Hydrogen in a hard sphere with an electric field

In atomic units and without spin, H = ½p² − 1/r + 0.4z in the continuum ball r < 4, with ψ = 0 at its wall. Enclose E, the lowest level with L_z = 1. Levels are counted within that sector.

Bounds are rounded outwards (lower ones and floors down, upper ones up). Gaps come from the printed numbers.

Split off U = 0.4z, which is at least −1.6 in the ball. The rest separates, and local energies bound its first levels:
level | orbital | at least | with U = −1.6
1 | 2p | 0.1435 | −1.4565
2 | 3d | 0.6213 | −0.9787
3 | 4f | 1.1430 | −0.4570
4 | 3p | 1.2615 | −0.3385
5 | 5g | 1.7299 | 0.1299
6 | 4d | 2.0684 | 0.4684
7 | 6h | 2.3869 | 0.7869

Try f = r(4 − r)Y(1, 1), where Y(ℓ, m) are normalized spherical harmonics with Condon–Shortley signs.
  zY(1, 1) = r[(√5/5)Y(2, 1)], and ⟨r⟩ = 5/2.
With ⟨½p²⟩ = 21/32 and ⟨1/r⟩ = 7/16, E ≤ 0.65625 − 0.4375 ≤ 0.2188, and the variance is 0.3842. Temple's bound E ≥ ⟨H⟩ − variance/(ρ − ⟨H⟩) needs a floor ρ under level 2 but above ⟨H⟩, and −0.9787 is too low.

To raise it, replace U by sU − 1.6(1 − s), so that every level rises with s. A floor ρ for one level then stays valid at larger s. There, each negative root of (H − ρ)v = μ(H − ρ)²v in a basis gives a floor ρ + 1/μ for one of the levels below (Lehmann). With 105 polynomials, and each s chosen beforehand from their Ritz values:
s | floor used | new floors, from level 1 | seconds, given the matrices
0.15 | 0.7869 for level 7 | −1.2243, −0.7429, −0.2185, −0.1006, 0.3694, 0.7068 | 0.005
0.35 | 0.7068 for level 6 | −0.9384, −0.4411, 0.0936, 0.2110, 0.6871 | 0.004
0.65 | 0.6871 for level 5 | −0.5558, −0.0134, 0.5404, 0.6707 | 0.004
0.7 | 0.6707 for level 4 | −0.4969, 0.0553, 0.6118 | 0.004
1 | 0.6118 for level 3 | −0.1674, 0.4522 | 0.004
With ρ = 0.4522 as the floor for level 2, the single function f gives about 0.21875 − 0.3842/0.2335, so E ≥ −1.5. Four orthogonal functions, each normalized, do better:
function | row of H | row of H² | coefficient
r(4 − r)Y(1, 1) | 0.219, 0.462, 0, 0 | 0.4321, 0.5196, 0.3970, 0.2521 | 10
r²(4 − r)Y(2, 1) | 0.462, 0.750, 0.498, 0.546 | 0.5196, 1.6929, 3.3097, 1.2664 | −7
r²(4 − r)(r − 14/5)Y(2, 1) | 0, 0.498, 2.554, 0.198 | 0.3970, 3.3097, 13.8801, 1.4535 | 1
r³(4 − r)Y(3, 1) | 0, 0.546, 0.198, 1.375 | 0.2521, 1.2664, 1.4535, 4.1267 | 1
That mixture has ⟨H⟩ ≈ −16.321/151 ≈ −0.108, ⟨H²⟩ ≈ 23.2485/151 ≈ 0.1540 and variance 0.142, so −0.37 ≤ E ≤ −0.10.

Lehmann's lower bound is Temple's for the best mixture. Here it and Ritz's upper bound use polynomials in r, x, y and z that vanish at the wall, and Δ ≈ 0.620 is the distance to level 2.
degree | functions | Lehmann from 0.4522 | Ritz | gap/Δ | seconds, given the matrices
2 | 1 | −1.5 | 0.3 | 2.9 | 0.003
3 | 3 | −0.28 | −0.06 | 0.35 | 0.004
4 | 6 | −0.175 | −0.146 | 0.047 | 0.004
5 | 10 | −0.1679 | −0.1644 | 0.0056 | 0.004
6 | 15 | −0.16744 | −0.16710 | 5.5e-4 | 0.004
8 | 28 | −0.1673614 | −0.1673589 | 4.0e-6 | 0.004
10 | 45 | −0.167359857 | −0.167359816 | 6.6e-8 | 0.005
The first floor, −0.9787, is below E itself.

The best function has ⟨z⟩ ≈ −1.41 (f has 0), and its largest weights are 0.5891 on Y(1, 1), 0.3382 on Y(2, 1), 0.0660 on Y(3, 1), 0.0063 on Y(4, 1) and 3.5e-4 on Y(5, 1) (uncertified).

Scaling the applied field:
factor | steps in s | level 2's floor before | after | lower | upper
0.1 | 1 | 0.4613 | 0.6194 | 0.140060 | 0.140062
0.3 | 1 | 0.1413 | 0.6048 | 0.112651 | 0.112652
0.7 | 3 | −0.4987 | 0.4873 | −0.016856 | −0.016855
1 | 5 | −0.9787 | 0.4522 | −0.167360 | −0.167359
1.3 | 6 | −1.4587 | 0.3450 | −0.351969 | −0.351968